A one-dimensional cluster A₃B₂ with contact forces

The real line holds three bosons A of mass 2 and two bosons B of mass 5. H = Σpᵢ²/2mᵢ + Σgᵢⱼδ(xᵢ − xⱼ) over ten pairs (ħ = 1), where g(AA) = 1, g(AB) = −1 and g(BB) = −4. Is A₃B₂ stable, and where is the bottom E of its spectrum?

Decimal bounds, including those on the margin of stability, are rounded outwards (lower ones down, upper ones up). Percentages come from the printed bounds.

A pair of reduced mass μ has the cusp exp(−κ|x|), with κ = −μg: κ(AA) = −1 × 1 = −1, κ(AB) = 1 × 10/7 = 10/7 and κ(BB) = 4 × 5/2 = 10. So AB is bound at −½ × 10/7 × 1 = −5/7 and B₂ is bound at −½ × 10 × 4 = −20.

Hall–Post: the internal kinetic energy is the sum of the pairs' relative ones with weights (mᵢ + mⱼ)/16, and each weight divides that pair's energy. Dropping the AA repulsion leaves E ≥ −6 × (5/7)/(7/16) − 20/(5/8) = −2048/49 ≥ −41.7960.

Barta: E is at least the least Hψ/ψ of any positive ψ. The product ψ of the ten cusps cancels every δ, and decays in each gap at the rate a = Σκ of the pairs spanning it. With vᵢ = −∂ᵢ ln ψ/mᵢ, the six orderings up to reflection have
ordering | a | v | Hψ/ψ = −Σ½mv² | probability, rounded to sum to 1
AAABB | 6/7, 26/7, 60/7, 100/7 | −3/7, −10/7, −17/7, −8/7, 20/7 | −9/49 − 100/49 − 289/49 − 160/49 − 1000/49 = −1558/49 | 0.0653
AABAB | 6/7, 26/7, 86/7, 100/7 | −3/7, −10/7, −12/7, −1, 20/7 | −9/49 − 100/49 − 360/49 − 1 − 1000/49 = −1518/49 | 0.0456
AABBA | 6/7, 26/7, 86/7, 6/7 | −3/7, −10/7, −12/7, 16/7, 3/7 | −9/49 − 100/49 − 360/49 − 640/49 − 9/49 = −1118/49 | 0.7600
ABAAB | 6/7, 86/7, 86/7, 100/7 | −3/7, −16/7, 0, −1, 20/7 | −9/49 − 640/49 − 1 − 1000/49 = −1698/49 | 0.0138
ABABA | 6/7, 86/7, 86/7, 6/7 | −3/7, −16/7, 0, 16/7, 3/7 | −9/49 − 640/49 − 640/49 − 9/49 = −1298/49 | 0.1149
BAAAB | 100/7, 86/7, 86/7, 100/7 | −20/7, 1, 0, −1, 20/7 | −1000/49 − 1 − 1 − 1000/49 = −2098/49 | 0.0004
The least value, in BAAAB, proves E ≥ −2098/49 ≥ −42.8164. The probabilities go as 1/Πa, halved for ABABA and BAAAB with no separate mirror image, and averaging with their unrounded values gives E ≤ −24.3688.

The v need not be a gradient. Squaring ∂ᵢ + mᵢvᵢ proves E ≥ −max Σ½mv² whenever the separation speeds of two neighbours, before and after their exchange, add up to at least −2g: −2 for AA, 2 for AB and 8 for BB. The optimum rounds to this, with v reversed and negated in mirror images.
ordering | v | Σ½mv²
AAABB | 0, −0.86, −1.86, −1.46, 2.54 | 25.6572
AABAB | −0.36, −1.36, −1.77, −0.17, 2.52 | 25.71635
AABBA | −0.68, −1.68, −1.83, 2.17, 1.48 | 25.6197
ABAAB | −0.82, −2, 0.41, −0.59, 2.4 | 25.5886
ABABA | −1.16, −2.15, 0, 2.15, 1.16 | 25.8037
BAAAB | −2.18, 1, 0, −1, 2.18 | 25.762
In AABBA, for instance, AA has 2 × (−1) = −2, AB has −0.15 + 2.15 = 2 with ABABA, BB has 2 × 4 = 8 and BA has −0.69 + 2.69 = 2 with AABAB. Hence E ≥ −25.8037.

For an upper bound, let the rate in a gap depend freely on the two groups that it separates: a = 1.8 for A–A₂B₂, 13.6 for B–A₃B, 4.6 for A₂–AB₂, 13 for AB–A₂B and 7.9 for B₂–A₃.
ordering | probability | v | Σ½mv² | contacts Σga
AAABB | 0.1381 | −0.9, −1.4, −1.65, −1.14, 2.72 | 27.24 | 1.8 + 4.6 − 7.9 − 54.4 = −55.9
AABAB | 0.0839 | −0.9, −1.4, −1.68, −0.3, 2.72 | 28.41 | 1.8 − 4.6 − 13 − 13.6 = −29.4
AABBA | 0.6341 | −0.9, −1.4, −1.68, 2.24, 0.9 | 23.18 | 1.8 − 4.6 − 52 − 1.8 = −56.6
ABAAB | 0.0297 | −0.9, −2.24, 0, −0.3, 2.72 | 31.94 | −1.8 − 13 + 13 − 13.6 = −15.4
ABABA | 0.1122 | −0.9, −2.24, 0, 2.24, 0.9 | 26.71 | −1.8 − 13 − 13 − 1.8 = −29.6
BAAAB | 0.0020 | −2.72, 0.3, 0, −0.3, 2.72 | 37.17 | −13.6 + 13 + 13 − 13.6 = −1.2
The unrounded entries give E ≤ −24.9960, and sums of 3, 8 and 24 such functions, with identical particles told apart and then symmetrized, give −25.0801, −25.1554 and −25.1886 (3.2 s).

Against E ≤ −25.1886, relative gaps are 66% for Hall–Post, 70% for Barta and 1.9% for the unrounded v, whose bound is −25.6565 (10 ms). Dropping the AA repulsion lowers that to −28.771. Uncertified, the optimum's multipliers (and the trial state) give probability 0.493 (0.588) to AABBA, 0.264 (0.177) to AAABB and 0.089 (0.104) to ABABA, the trial state's three likeliest orderings, while ⟨δ⟩ is 0.54 (0.80) for AA, 2.03 (2.02) for AB and 10.19 (10.17) for BB.

The same bound on the fragments gives thresholds of at least −24.6283 for A + A₂B₂, at least −22.8849 for A₂ + AB₂, −20 for B₂ + A₃, at least −1.8338 for AB + A₂B and at least −1.3557 for B + A₃B. So A₃B₂ is stable, by at least 0.5603, or about 2.2% of |E|.